The saturation field of the spin-1 XXZ chain with single-ion anisotropy

Each site n ∈ ℤ has a spin Sₙ of length 1 (ħ = 1), and

H = H₀ − h Sᶻ_total, with H₀ = Σₙ [SˣₙSˣₙ₊₁ + SʸₙSʸₙ₊₁ + 2 SᶻₙSᶻₙ₊₁ + (Sᶻₙ)²].

Bracket h_sat, the least h at which the polarized state is a ground state.

Upper bounds are rounded up, after adding a tiny safety margin.

The polarized state has ⟨H₀⟩ = 2 × 1 + 1 = 3 per site. A magnon (one spin lowered by a step) of momentum k costs h + T(k), with T(k) = −5 + 2 cos k.

With u = cos k, h + T = h + 2u − 5. This is h − 3 at k = 0 and h − 7 at k = π. Over all k, the largest root in h occurs at k = π. Below it a magnon lowers the energy, so h_sat ≥ h₁ = 7, where h + T = 2(u + 1).

For each spin let ν = s − Sᶻ and β = S⁺/√(2s). Then, summing the quadratic form over sites, H = const + β†(h + T)β + V, with

V = Σₙ [2 νₙνₙ₊₁ + (h − 3) νₙ(νₙ − 1)/2].

At h = 7, with |A|² = A†A, β†(h + T)β = Σₙ [(1/2) |S⁺ₙ + S⁺ₙ₊₁|²]. Every part is nonnegative at h₁, so h_sat = h₁ exactly.

For comparison, H is the sum of the translates of

K = Sˣ₁Sˣ₂ + Sʸ₁Sʸ₂ + 2 Sᶻ₁Sᶻ₂ + (1/2) [(Sᶻ₁)² + (Sᶻ₂)²] − h[(1/2) (Sᶻ₁ + Sᶻ₂)],

whose polarized state lies below all its states with 1, 2, 3 and 4 magnons beyond h ≈ 7.00000, 5.000, 2.333 and 0.000, so h_sat ≤ 7.00001.

With coupling g on (Sᶻₙ)², the cluster S₁…S₄ confirms each h₁ as h_sat to 0.00001:

g | h₁ | reached at
−1 | 5 | k = π
0.25 | 6.25 | k = π
0.5 | 6.5 | k = π
1.5 | 7.5 | k = π
2 | 8 | k = π
3 | 9 | k = π